The vorticity at which a superconducting disc nucleates in a uniform field

The linearized Ginzburg–Landau operator H = (−i∇ − A)² acts on the continuum disc r < 1, with ∂ψ/∂r = −2ψ at r = 1. The field is B = 6, plus a line of 0.25 flux quanta at the centre, where ψ vanishes, so A_φ = 0.25/r + 3r. Which angular factor e^(imφ) has the lowest level E, and what is E?

Bounds are rounded outwards (lower ones down, upper ones up). Gaps come from the printed numbers.

The enclosed flux is Φ = 0.25 + 3r² quanta, and sector m has the potential (m − Φ)²/r². Since 0.25 ≤ Φ ≤ 3.25, any m < 0 or m > 4 has a higher potential everywhere than the nearer of those two, and can't be lowest. Put x = r² and write the radial function as r^|m − 0.25| f(x). For f > 0 obeying the boundary conditions, a sector's lowest level lies within the range of Hf/f (Barta). When its numerator and denominator are expanded in x^j(1 − x)^(n − j), with n the larger degree, Hf/f is a weighted mean of the ratios of their coefficients. Numerical solutions suggest separating the sectors at 6.7.

m = 1: Hf = [−8x f″ − 14f′ − (9 − 18x)f]/2, with f′(1) = −(11/8)f(1).
  f = 31 − 39x + 20x² − 4x³, f′ = −39 + 40x − 12x²,
  Hf/f = (267 + 29x − 522x² + 396x³ − 72x⁴)/(62 − 78x + 40x² − 8x³).
The ratios are 267/62 ≈ 4.31, 1097/170 ≈ 6.45, 1167/178 ≈ 6.56, 507/86 ≈ 5.90, 98/16 ≈ 6.13, all below 6.7.

m = 0: Hf = [−8x f″ − 10f′ + (3 + 18x)f]/2, with f′(1) = −(9/8)f(1).
  f = 26 − 29x + 13x² − 2x³, f′ = −29 + 26x − 6x²,
  Hf/f = (368 − 87x − 327x² + 228x³ − 36x⁴)/(52 − 58x + 26x² − 4x³).
The ratios are 368/52 ≈ 7.08, 1385/150 ≈ 9.23, 1620/164 ≈ 9.88, 785/82 ≈ 9.57, 146/16 ≈ 9.13, all above 6.7.

m = 2: Hf = [−8x f″ − 22f′ − (21 − 18x)f]/2, with f′(1) = −(15/8)f(1).
  f = 44 − 71x + 53x² − 22x³ + 4x⁴, f′ = −71 + 106x − 66x² + 16x³,
  Hf/f = (638 − 897x + 117x² + 680x³ − 480x⁴ + 72x⁵)/(88 − 142x + 106x² − 44x³ + 8x⁴).
The ratios are 638/88 ≈ 7.25, 2293/298 ≈ 7.69, 2909/418 ≈ 6.96, 2029/302 ≈ 6.72, 833/110 ≈ 7.57, 130/16 ≈ 8.13, all above 6.7.

m = 3: Hf = [−8x f″ − 30f′ − (33 − 18x)f]/2, with f′(1) = −(19/8)f(1).
  f = 55 − 86x + 50x² − 11x³, f′ = −86 + 100x − 33x²,
  Hf/f = (765 + 28x − 1680x² + 1263x³ − 198x⁴)/(110 − 172x + 100x² − 22x³).
The ratios are 765/110 ≈ 6.95, 3088/268 ≈ 11.52, 2994/244 ≈ 12.27, 1047/102 ≈ 10.26, 178/16 ≈ 11.13, all above 6.7.

m = 4: Hf = [−8x f″ − 38f′ − (45 − 18x)f]/2, with f′(1) = −(23/8)f(1).
  f = 64 − 99x + 53x² − 10x³, f′ = −99 + 106x − 30x²,
  Hf/f = (882 + 731x − 2547x² + 1404x³ − 180x⁴)/(128 − 198x + 106x² − 20x³).
The ratios are 882/128 ≈ 6.89, 4259/314 ≈ 13.56, 4938/280 ≈ 17.64, 2031/110 ≈ 18.46, 290/16 ≈ 18.13, all above 6.7.

So the ground state has m = 1. Polynomials fitted to flatten Hf/f about the numerical energies, checked exactly, for it and for m = 2, which lies about 1.57 higher:
degree | E ≥ | E ≤ | m = 2 level ≥ | ≤ | E's gap/splitting | seconds
3 | 5.27 | 6.11 | 6.5 | 7.9 | 0.54 | 0.01
4 | 5.721 | 5.812 | 7.25 | 7.42 | 0.058 | 0.02
6 | 5.77114 | 5.77177 | 7.3378 | 7.3389 | 4.0e-4 | 0.02
8 | 5.7714588 | 5.7714608 | 7.3383736 | 7.3383770 | 1.3e-6 | 0.03

The candidate sectors' lowest levels are about 8.593 (m = 0), 5.771 (m = 1), 7.338 (m = 2), 10.801 (m = 3) and 16.300 (m = 4). The commutator bound H ≥ B would claim 6, which is false here: it omits a boundary term.

The lowest sector as B is scaled, with the flux line fixed:
factor | m | lower | upper
0.3 | 0 | 4.3622 | 4.3623
0.55 | 1 | 4.8872 | 4.8873
0.85 | 1 | 5.3157 | 5.3158
1 | 1 | 5.7714 | 5.7715
1.1 | 1 | 6.1535 | 6.1536